Sums of squares for a spin-½ chain of period two with XZ and X terms

Each cell n ∈ ℤ has two spins ½, with Pauli matrices (Xₙ, Yₙ, Zₙ) and (X′ₙ, Y′ₙ, Z′ₙ), and

H = Σₙ [X′ₙZₙ₊₁ + 0.5 XₙZ′ₙ − 2 X′ₙ].

Bound the ground-state energy per cell, e, by writing H as a constant plus squares.

Bounds are rounded outwards (lower ones down, upper ones up), but values after ≈ are rounded to the nearest. Gaps come from the printed numbers.

Term by term, e ≥ −3.5. Anticommuting terms do better: (0.5X₁Z′₁ − 2X′₁)² = 4.25, which leaves X′₁Z₂, so e ≥ −√4.25 − 1 ≥ −3.062.

A square A†A has a nonnegative mean, and a Pauli string's lies in [−1, 1]. Write ≃ for equality once summed over translates.
A = 6 − 4X′₁ + X₁Z′₁ + 2X′₁Z₂ has A†A = 57 − 48X′₁ − 16Z₂ + 12X₁Z′₁ + 24X′₁Z₂ ≃ 57 − 16Z₁ − 48X′₁ + 12X₁Z′₁ + 24X′₁Z₂.
The summand of H is then ≃ (1/24) A†A − 19/8 + (2/3) Z₁, so e ≥ −19/8 − 2/3 = −73/24 ≈ −3.0417.

A better choice:
B = 7 − 5X′₁ + X₁Z′₁ + 2X′₁Z₂ has B†B = 79 − 70X′₁ − 20Z₂ + 14X₁Z′₁ + 28X′₁Z₂ ≃ 79 − 20Z₁ − 70X′₁ + 14X₁Z′₁ + 28X′₁Z₂.
C = 8 + 6Z₂ + 2X′₁Z₂ + X₂Z′₂ has C†C = 105 + 24X′₁ + 96Z₂ + 32X′₁Z₂ + 16X₂Z′₂ ≃ 105 + 96Z₁ + 24X′₁ + 16X₁Z′₁ + 32X′₁Z₂.
The summand of H is then ≃ (3/104) B†B + (5/832) C†C − 2421/832 − (1/8) X′₁, so e ≥ −2421/832 − 1/8 = −2525/832 ≈ −3.0349.

Matrix-product states of bond dimension χ give e ≤ −3.031208 (χ = 2 to 32). From its unrounded means, the best has ⟨B†B⟩ = 0.0793 and ⟨C†C⟩ = 0.064. With their weights these contribute 0.00229 + 0.00038 = 0.00267 to its excess of about 0.00365 over −2525/832, and the leftover strings the rest. The best product state found has −3.000000, which puts the correlation energy at about 0.031208. Gaps to −3.031208 below are fractions of that.

A semidefinite program finds the best squares built from all strings, of limited length, in a window of sites (ordered 1, 1′, 2, …), with leftover terms of H bounded by their size:

most factors | most sites spanned | window | strings | e ≥ | gap | time
1 | 1 | 4 | 13 | −3.062 | 99% | 0.02 s
1 | 1 | 12 | 37 | −3.062 | 99% | 0.02 s
2 | 2 | 4 | 40 | −3.031249 | 0.13% | 0.03 s
2 | 2 | 10 | 112 | −3.031219 | 0.035% | 0.07 s
2 | 3 | 6 | 100 | −3.031211 | 0.0096% | 0.06 s

So −3.031211 ≤ e ≤ −3.031208. The lower bound comes from the row (2, 3, 6), by a separate certificate that is not printed.

uncertified mean | best row's optimum | trial state
X′ₙZₙ₊₁ | −0.984 | −0.984
XₙZ′ₙ | −0.125 | −0.125
X′ₙ | 0.992 | 0.992
Zₙ | −0.992 | −0.992